Thermal magnetization of the spin-½ Heisenberg antiferromagnet in a field on the chain with second neighbours at T = 6

The infinite chain with second neighbours has a site at each integer. Sites that differ by 1 share a bond of type 1, and those that differ by 2 share a bond of type 2. Each site has Pauli matrices σ = (X, Y, Z), and H is the sum of σᵢ·σⱼ over bonds of type 1, (1/2) σᵢ·σⱼ over bonds of type 2 and −Zᵢ over sites. Bound ⟨Z₁⟩, where spin 1 is on the site at 0, in any equilibrium state at temperature T = 6 that has all of H's symmetries.

Bounds are rounded outwards (lower ones down, upper ones up), unless marked "about". Gaps come from the printed numbers.

In equilibrium no local operator a can lower the free energy, which gives the energy–entropy balance ⟨a†[H,a]⟩/T ≥ ⟨a†a⟩ ln(⟨a†a⟩/⟨aa†⟩). The right side is convex, and so at least its tangent (1 + t)⟨a†a⟩ − c⟨aa†⟩ whenever c ≥ eᵗ.

Let spins 2, 3, 4, 5 and 6 be those at positions 1, −1, 2, −2 and 3. Then [H, X₁] = −2iZ₁Y₂ − 2iZ₁Y₃ + 2iY₁Z₂ + 2iY₁Z₃ − iZ₁Y₄ − iZ₁Y₅ + iY₁Z₄ + iY₁Z₅ − 2iY₁ and [H, Z₁] = −2iY₁X₂ − 2iY₁X₃ + 2iX₁Y₂ + 2iX₁Y₃ − iY₁X₄ − iY₁X₅ + iX₁Y₄ + iX₁Y₅, and so on. Symmetry, with complex conjugation, reduces the averages needed below to m₁ = ⟨Z₁⟩, m₂ = ⟨X₁X₂⟩, m₃ = ⟨Z₁Z₂⟩, m₄ = ⟨X₂X₃⟩ and m₅ = ⟨Z₂Z₃⟩. Each inequality is scaled to whole numbers.

For a lower bound:
a = X₂ + iY₂ has ⟨a†a⟩ = 2 − 2m₁, ⟨aa†⟩ = 2 + 2m₁ and ⟨a†[H,a]⟩ = −4 + 16m₁ − 8m₂ − 8m₃ − 4m₄ − 4m₅, and with t = 1/8, c = 17/15 gives −39 + 431m₁ − 80m₂ − 80m₃ − 40m₄ − 40m₅ ≥ 0.
The positive operator (1 + Z₂Z₃)(1 + Z₁Z₃) gives 1 + 2m₃ + m₅ ≥ 0.
The positive operator (1 + X₂X₃)(1 + X₁X₃) gives 1 + 2m₂ + m₄ ≥ 0.
Added with weights 1, 39, 39, these make 39 + 431m₁ − 2m₂ − 2m₃ − m₄ − m₅ ≥ 0. As no m exceeds 1 in size, m₁ ≥ −45/431, about −0.104.

For an upper bound:
a = X₂ − iY₂ has ⟨a†a⟩ = 2 + 2m₁, ⟨aa†⟩ = 2 − 2m₁ and ⟨a†[H,a]⟩ = 4 − 8m₁ − 8m₂ − 8m₃ − 4m₄ − 4m₅, and with t = 1/2, c = 5/3 gives 3 − 23m₁ − 4m₂ − 4m₃ − 2m₄ − 2m₅ ≥ 0.
The positive operator (1 + Z₂Z₃)(1 + Z₁Z₃) gives 1 + 2m₃ + m₅ ≥ 0.
The positive operator (1 + X₂X₃)(1 + X₁X₃) gives 1 + 2m₂ + m₄ ≥ 0.
Added with weights 1, 2, 2, these make 7 − 23m₁ ≥ 0. So m₁ ≤ 7/23, about 0.304.

Imposing this for every a on k connected sites, at 12 equally spaced t up to ±1.1, with stationarity and positive density matrices on k + 1 sites, is a semidefinite program. Gaps are relative to a 14-site cluster's uncertified 0.10.
k | shapes of k sites | unknown averages | m₁ ≥ | m₁ ≤ | gap | time
1 | 1 | 5 | −0.243 | 0.359 | 602% | 0.3 s
2 | 2 | 19 | 0.010 | 0.187 | 177% | 0.3 s
3 | 3 | 97 | 0.055 | 0.148 | 93% | 6 s

At k = 3, the range is [−1.000, 1.000] without the balance inequalities, [0.025, 0.228] with only the negative t, [0.048, 0.149] with only the positive t, and [0.052, 0.150] with four t up to ±0.9. Leaving out stationarity changes neither end by as much as 0.001. At other temperatures, with the t spaced to suit, it is [0.033, 0.041] at T = 24, [0.050, 0.079] at T = 12, [0.016, 0.247] at T = 3 and [−0.045, 0.336] at T = 3/2.